A Peierls distortion of the spinless t–V model on the decorated triangular lattice at n = 1/2

Spinless fermions move on an infinite two-dimensional lattice with sites A, B, C and D in each cell. Each cell's bonds, with the far end's cell offset in brackets, are A–B, A–C, A–D, B–A(1,0), C–A(0,1), D–A(1,1). Coordination numbers are 6 for A, and 2 for B, C and D.

  H = Σ_bonds [−t T_ij + V q_i q_j],

with T_ij = c†_i c_j + h.c. and q_i = n_i − ½. Here t = 1 and V = −1. There are n = 1/2 fermions per site, or 2 per cell, and e is the ground-state energy per site. A static distortion multiplies t by 1 + u on A–B, A–C and D–A(1,1), and by 1 − u on A–D, B–A(1,0) and C–A(0,1), at an elastic cost Ku² per site, with |u| ≤ 1. For which K does the minimum of Φ = e(u) + Ku² provably lie at u ≠ 0, and where?

Bounds on e, Φ and |u| are rounded outwards (lower ones down, upper ones up), and the limits on K down. Gaps come from the printed numbers.

Lower bounds come from Anderson's argument. In a symmetry-averaged state equivalent terms have equal means, so one cell of H has the same mean as any cluster operator h with the same total coefficient for each type of term. That mean is at least the lowest level of h over all particle numbers. The equivalent sites are B ~ C ~ D. At u ≠ 0 only the symmetries that keep the distortion count, so some types split. The coefficients are optimized on the sites D00 A01 B01 A11 B11 C11, and then on A00 B00 C00 D00 A01 B01 A10 C10 A11 B11 C11 D11 A22, there with T_ij and q_i q_j allowed on further pairs, in 10 s a point. Sites are named by position, so B10 is site B of cell (1,0). Upper bounds are from mean-field states or strips in matrix-product states of bond dimension up to 64. The gap between the two is given relative to the energy 0.554 that the undistorted trial state gains over uncorrelated sites, filled at random. These have energy 0.

At u = 0, with sites numbered from 1 as listed, the coefficients on six sites round to
  h = −3.8(T_14 + T_45 + T_46)/3 − 0.41 T_23 − 1.79 T_34 − 2.92(q_1 q_4 + q_4 q_5 + q_4 q_6)/3 − 0.77 q_2 q_3 − 2.31 q_3 q_4.
With 0, 1, 2, … fermions the lowest levels are about −1.50, −2.783, −2.778, −2.73, −2.778, −2.783, −1.50. The proved minimum gives e ≥ −2.7827/4 ≥ −0.696.

At u = 0.5, the coefficients on six sites round to
  h = −4.1(T_14 + T_45 + T_46)/3 − 0.4 T_23 − 1.5 T_34 − 2.34(q_1 q_4 + q_4 q_5 + q_4 q_6)/3 − 0.66 q_2 q_3 − 3 q_3 q_4.
The levels are about −1.50, −2.828, −2.827, −2.789, −2.827, −2.828, −1.50. The proved minimum gives e ≥ −2.8276/4 ≥ −0.707.

The table's other lower bounds, including all those on 13 sites, come from separate certificates that are not shown. Unless stated otherwise, what follows uses the better lower bound in each row.
u | lower bound, 6 sites | lower bound, 13 sites | upper bound | gap
0 | −0.696 | −0.601 | −0.554 | 8.5%
0.1 | −0.717 | −0.603 | – | –
0.2 | −0.703 | −0.612 | −0.567 | 8.1%
0.3 | −0.696 | −0.625 | −0.583 | 7.6%
0.4 | −0.698 | −0.644 | −0.604 | 7.2%
0.5 | −0.707 | −0.667 | −0.631 | 6.5%
0.6 | −0.723 | −0.695 | −0.661 | 6.1%
0.8 | −0.775 | −0.761 | −0.732 | 5.2%
1 | −0.847 | −0.840 | – | –

The lattice distorts if some trial state has Φ below the lower bound at u = 0:
  u = 0.2: −0.567 is too high
  u = 0.3: −0.583 is too high
  u = 0.4: (−0.601 + 0.604)/0.4² proves it for K < 0.018
  u = 0.5: (−0.601 + 0.631)/0.5² proves it for K < 0.120
  u = 0.6: (−0.601 + 0.661)/0.6² proves it for K < 0.166
  u = 0.8: (−0.601 + 0.732)/0.8² proves it for K < 0.204
So u ≠ 0 for every K < 0.204. The bound from six sites would reach K < 0.056. If the trial energy at u = 0 were exact, the limit would be 0.325.

A symmetry reverses u, and e is concave in u since H is linear in it. So between grid points e lies above the chords of the lower bounds. At K = 0.16 the best trial state has Φ ≤ −0.732 + 0.16 × 0.8² ≤ −0.629.
range of u | slope of the chord | Φ is at least | verdict
0 to 0.1 | −0.02 | −0.602 | excluded
0.1 to 0.2 | −0.09 | −0.606 | excluded
0.2 to 0.3 | −0.13 | −0.611 | excluded
0.3 to 0.4 | −0.19 | −0.619 | excluded
0.4 to 0.5 | −0.23 | −0.627 | excluded
0.5 to 0.6 | −0.28 | −0.638 | possible
0.6 to 0.8 | −0.33 | −0.659 | possible
0.8 to 1 | −0.395 | −0.680 | possible
Solving for the crossings, and rounding outwards, leaves 0.51 ≤ |u| ≤ 1.

At K = 0.11, u = 0.8 gives Φ ≤ −0.661, which leaves 0.62 ≤ |u| ≤ 1. At K = 0.3, u = 0.3 gives Φ ≤ −0.556, which leaves |u| ≤ 0.92. At K = 1, u = 0 gives Φ ≤ −0.554, which leaves |u| ≤ 0.26.